The first electron miniband of a nonpolar ZnO/MgZnO superlattice with eight layers in 14.6 nm

At zero in-plane momentum, an electron's envelope u(z) has H = −(d/dz) p (d/dz) + V, with p = (38.1/m) meV nm² for a relative mass m. These model layers repeat without end:

layer | material | d (nm) | V (meV) | m
1 | Mg0.3Zn0.7O | 0.8 | 420 | 0.3
2 | ZnO | 3.5 | 0 | 0.24
3 | Mg0.1Zn0.9O | 0.8 | 140 | 0.26
4 | Mg0.3Zn0.7O | 1 | 420 | 0.3
5 | ZnO | 3.5 | 0 | 0.24
6 | Mg0.1Zn0.9O | 1.5 | 140 | 0.26
7 | Mg0.3Zn0.7O | 1 | 420 | 0.3
8 | ZnO | 2.5 | 0 | 0.24

Enclose miniband 1 for all Bloch vectors, in meV.

All bounds are rounded outwards (lower ones down, upper ones up). Widths, gaps and percentages come from the printed bounds.

A free (Neumann) cut lets u jump, so it can only lower the levels. A hard (Dirichlet) one forces u = 0, and can only raise them. Neither leaves any dependence on the Bloch vector. Cutting all eight interfaces leaves boxes with levels V + p(jπ/d)², from j = 0 if free and j = 1 if hard. Here p ≈ 127, 159, 146.54, 127, 159, 146.54, 127, 159 and pπ²/d² ≈ 1958, 128, 2260, 1253, 128, 643, 1253, 251. Rounded outwards, the free levels start 0, 0 and the hard ones 128, 128.

Cutting through the middles of layers 1, 4 and 7 leaves three wells.

between layers | lowest free levels ≥ | lowest hard levels ≤
1 and 4 | 48.39, 188.12 | 65.64
4 and 7 | 49.82 | 60.18, 224.64
7 and 1 | 76.64 | 134.18

Sorted, these put miniband 1 in [48.39, 60.18] and miniband 2 above 49.82, which doesn't separate them.

Each level is certified by a count. A layer's solution with end values u and w gives ⟨H − E⟩ = a(u² + w²) − 2buw, where q = √(|E − V|/p), a = pq cot qd and b = pq/sin qd (hyperbolic if E < V). Adding these forms gives an exact Schur complement, a cyclic matrix in which neighbouring interfaces couple by −b (the last by +b if u is antiperiodic). So the levels below E number Σ ⌊qd/π⌋, over layers with E > V, plus that matrix's negative pivots (Wittrick–Williams).

By Floquet theory the bottom of miniband 1 is the first periodic level. At E = 51.85, with p and q unrounded in the later columns:

layer | E − V | q | qd | a | b
1 | −368.15 | 1.7026 | 1.362 | 246.591 | 118.542
2 | 51.85 | 0.5715 | 2.000 | −41.549 | 99.788
3 | −88.15 | 0.7756 | 0.620 | 206.098 | 171.927
4 | −368.15 | 1.7026 | 1.703 | 231.080 | 81.505
5 | 51.85 | 0.5715 | 2.000 | −41.549 | 99.788
6 | −88.15 | 0.7756 | 1.163 | 138.242 | 78.699
7 | −368.15 | 1.7026 | 1.703 | 231.080 | 81.505
8 | 51.85 | 0.5715 | 1.429 | 12.974 | 91.649

From the interface before layer 1, the diagonal is 259.565, 205.042, 164.549, 437.178, 189.531, 96.693, 369.322, 244.054 and the corner entry −91.649. These rounded entries have pivots 260, 151, 98.6, 137, 141, 26.1, 132, 0.39, of the same signs as the exact ones, so the count is 0 + 0 = 0 and the bottom is above 51.85.

The top of miniband 1 is the first antiperiodic level. At E = 52.57:

layer | E − V | q | qd | a | b
1 | −367.43 | 1.7009 | 1.361 | 246.437 | 118.606
2 | 52.57 | 0.5755 | 2.014 | −43.376 | 101.129
3 | −87.43 | 0.7724 | 0.618 | 205.915 | 172.015
4 | −367.43 | 1.7009 | 1.701 | 230.905 | 81.570
5 | 52.57 | 0.5755 | 2.014 | −43.376 | 101.129
6 | −87.43 | 0.7724 | 1.159 | 137.936 | 78.832
7 | −367.43 | 1.7009 | 1.701 | 230.905 | 81.570
8 | 52.57 | 0.5755 | 1.439 | 12.144 | 92.157

From the interface before layer 1, the diagonal is 258.581, 203.061, 162.539, 436.820, 187.529, 94.560, 368.841, 243.049 and the corner entry 92.157. These rounded entries have pivots 259, 149, 93.7, 121, 133, 17.4, 12.6, −17.2, of the same signs as the exact ones, so the count is 0 + 1 = 1 and the top is below 52.57.

Bisecting on the same count gives the levels for each choice of cut:

cut at | bottom ≥ | top ≤ | excess over the last row's width | time
every interface | 0 | 128 | 1.8×10⁴% | –
every barrier | 48.39 | 60.18 | 1549% | 0.3 s
middle of layer 1 only | 48.72 | 53.96 | 633% | 0.2 s on average
middle of layer 2 only | 48.59 | 54.75 | 762% | –
middle of layer 3 only | 36.6 | 55.3 | 2515% | –
middle of layer 4 only | 50.18 | 56.27 | 752% | –
middle of layer 5 only | 47.25 | 54.74 | 948% | –
middle of layer 6 only | 43.9 | 54.1 | 1327% | –
middle of layer 7 only | 51.847 | 52.604 | 5.9% | –
middle of layer 8 only | 51.31 | 52.91 | 124% | –
no cut | 51.851 | 52.566 | – | 82 ms

The free cut in layer 1 loses about 3.1 at the bottom. Adding γu² just after it and subtracting γu² just before it changes nothing in the uncut crystal, but makes the bound 50.902 at γ = 49, 51.851 at γ = 98 and −46.473 at γ = 200 meV nm. These γ are chosen from the uncut crystal's edge state, as about half, once and twice its p(du/dz)/u ≈ 98.2 there.

With no cut, the bottom is also at most 51.852 and the top at least 52.565, so the width lies in [0.713, 0.715]. Miniband 2 starts in [56.981, 56.982], so the gap above lies in [4.415, 4.417].